Free energy of the two-species Widom–Rowlinson gas on a two-dimensional net with coordination 2, 4 and 6

The infinite net has sites A, B and C in each cell (x,y). The bonds are A–A(1,0), A–C, A–C(0,−1), B–C, B–C(1,−1), C–C(1,0) and their translates, where a bare letter means cell 0. Each site is empty (0, with n = 0) or holds a particle a or b (n = 1). cᵢⱼ is 1 for two particles of different species and otherwise 0. The Boltzmann weight has a factor (1 − cᵢⱼ) for each bond and (1/3)^nᵢ for each site. Z sums these weights on a box of N sites with free boundaries. Bound p = lim (ln Z)/N, which is −βf per site.

Bounds are rounded outwards (lower ones down, upper ones up). Gaps and percentages come from the printed numbers.

Give the states 0, a, b independent probabilities (3/4, 1/4, 0) on A; (3/5, 1/5, 1/5) on B; (1, 0, 0) on C, which breaks no exclusion. By Gibbs–Bogoliubov, p is at least any state's entropy plus its mean log weight, here 0.5042 + (13/60) ln(1/3), so p ≥ 0.2661.

Order the sites by y, then x, then letter, and write the weight as a product of one factor W per site, which depends on that site and on a few earlier ones, its shield. Summing over the last site turns its W into a number R(shield), and so on backwards, so each site multiplies Z by between min R and max R. Moving a positive factor from some sites in one W to their translates in another leaves p unchanged, and can make R more even. Each site is numbered 0, and its shield 1, 2, … is the first k of its list, but always includes those before the semicolon, with which it interacts.
A: A(−1,0), C(0,−1); C(1,−1), C(−1,0), C(2,−1), C(3,−1), C(4,−1), C(−2,0)
B: C(1,−1); C(−1,0), A, C(2,−1), C(3,−1), C(−2,0), C(4,−1), C(−3,0)
C: B, A, C(−1,0); C(2,−1), C(1,−1), C(3,−1), C(−2,0), C(4,−1)
Shield states are listed up to permuting the species. States that break an exclusion within the shield cannot occur, and are left out.

With nothing moved, only the sites that interact with site 0 matter.
A: W = (1 − c₀₁)(1 − c₀₂) · (1/3)^n₀, so R(00) = 1 + 2×1/3 = 5/3, R(0a) = R(a0) = R(aa) = 1 + 1/3 = 4/3, R(ab) = 1.
B: W = (1 − c₀₁) · (1/3)^n₀, so R(0) = 1 + 2×1/3 = 5/3, R(a) = 1 + 1/3 = 4/3.
C: W = (1 − c₀₁)(1 − c₀₂)(1 − c₀₃) · (1/3)^n₀, so R(000) = 1 + 2×1/3 = 5/3, R(0ab) = R(a0b) = R(aab) = R(ab0) = R(aba) = R(abb) = 1, and otherwise R = 4/3.
Hence 1 × 4/3 × 1 ≤ e^(3p) ≤ 5/3 × 5/3 × 5/3, and 0.095 ≤ p ≤ 0.511.

At k = 1, move factors from 1 of A to 0 of A; 2 of A to 0 of C; 1 of B to 0 of C; 2 of C to 0 of A and 3 of C to 0 of C.
A: W = (1 − c₀₁)(1 − c₀₂) · (1/3)^n₀ · (5/6)^(n₀ − n₁) · (5/4)^n₂ · (10/11)^n₀, so R(00) = 1 + 2×25/99 = 149/99, R(0a) = 5/4 + 125/396 = 155/99, R(a0) = 6/5 + 10/33 = 248/165, R(aa) = 3/2 + 25/66 = 62/33, R(ab) = 3/2.
B: W = (1 − c₀₁) · (1/3)^n₀ · (5/4)^n₁, and R = 1 + 2×1/3 = 5/3 always.
C: W = (1 − c₀₁)(1 − c₀₂)(1 − c₀₃) · (1/3)^n₀ · (4/5)^(2n₀) · (11/10)^(−n₀ + n₂ + n₃), so R(000) = 1 + 2×0.194 = 1.388, R(0aa) = R(aaa) = 1.210 + 0.235 = 1.445, R(0ab) = R(aab) = R(aba) = R(abb) = 1.210, R(a00) = 1 + 0.194 = 1.194, R(a0b) = R(ab0) = 1.100, and otherwise R = 1.313.
Hence, rounding outwards, 3/2 × 5/3 × 1.100 ≤ e^(3p) ≤ 62/33 × 5/3 × 1.445, and 0.337 ≤ p ≤ 0.504.

At k = 3, move factors from 1 of A to 0 of A; 2 of A to 0 of C; 1 of B to 0 of C; 3 of C to 0 of C; 1,2 of A to 0,3 of A and 1,2 of C to 0,3 of B.
A: With the exclusion already obeyed on 2–3, W = (1 − c₀₁)(1 − c₀₂) · (1/3)^n₀ · (5/6)^(n₀ − n₀n₃ − n₁ + n₁n₂ − n₂) · (4/5)^(c₀₃ − c₁₂), so R(000) = 1 + 2×5/18 = 14/9, R(0a0) = R(a00) = R(aa0) = 6/5 + 1/3 = 23/15, R(a0b) = 6/5 + 8/25 = 38/25, R(ab0) = R(abb) = 3/2, and otherwise R = 8/5.
B: W = (1 − c₀₁) · (1/3)^n₀ · (5/4)^n₁ · (6/7)^c₀₃, so R(00a) = R(0aa) = R(0ab) = 1 + 1/3 + 2/7 = 34/21, R(a0b) = R(aab) = R(abb) = 5/4 + 5/14 = 45/28, and otherwise R = 5/3.
C: W = (1 − c₀₁)(1 − c₀₂)(1 − c₀₃) · (1/3)^n₀ · (5/6)^n₀ · (4/5)^n₀ · (6/7)^(−c₁₂ + n₀ − n₃), so R(000) = 1 + 2×4/21 = 29/21, R(0a0) = R(a00) = R(aa0) = 1 + 4/21 = 25/21, R(0ab) = R(a0b) = R(aab) = R(ab0) = 7/6, R(aba) = R(abb) = 49/36, and otherwise R = 25/18.
Hence 3/2 × 45/28 × 7/6 ≤ e^(3p) ≤ 8/5 × 5/3 × 25/18, and 0.344 ≤ p ≤ 0.437.

Next, arbitrary moved factors are optimized for each side separately, the lower one by a local search. The upper bound is then the Markov entropy decomposition, which replaces the entropy per site by that of a site given its shield. Gaps are relative to Δ ≈ 0.398, the midpoint of the best bounds.
k | shield states | p ≥ | p ≤ | gap/Δ | time
1 | 21 | 0.386 | 0.438 | 13% | 0.2 s
2 | 24 | 0.387 | 0.424 | 9.3% | 0.2 s
3 | 39 | 0.393 | 0.409 | 4.0% | 0.2 s
4 | 98 | 0.3945 | 0.4005 | 1.5% | 0.3 s
5 | 214 | 0.39804 | 0.39897 | 0.23% | 0.4 s
6 | 508 | 0.39818 | 0.39889 | 0.18% | 2 s
7 | 1,209 | 0.39833 | 0.39858 | 0.063% | 10 s
8 | 2,928 | 0.39839 | 0.39854 | 0.038% | 13 s

Adding C(2,−1) for A, C(3,−1) for B and C(1,−1) for C at k = 5 divides the gap by 6.5, while adding C(3,−1) for A, C(−2,0) for B and C(3,−1) for C at k = 6 removes 24% of it. The Bethe approximation, 0.39793, lies 0.12% of Δ below the best lower bound. At k = 6, the upper bound is 0.511 with nothing moved, 0.4374 with one-site factors, 0.39988 with pairs, 0.39890 with triples and 0.39889 with four-site factors, as with all factors.

The local distribution that attains the k = 8 upper bound has, uncertified, ⟨nᵢ⟩ = 0.273, against 0.217 in the product state. With the weight (1/3)^(nᵢ) changed to w^(nᵢ), w = 20/63 gives p ≤ 0.38536 and w = 7/20 gives p ≤ 0.41204. As p is convex in ln w, with slope ⟨nᵢ⟩, chords to p ≥ 0.39839 prove 0.267 ≤ ⟨nᵢ⟩ ≤ 0.280, averaged over sites. For the entropy s = p − ⟨nᵢ⟩ ln(1/3) that means 0.691 ≤ s ≤ 0.707, out of ln 3 = 1.099.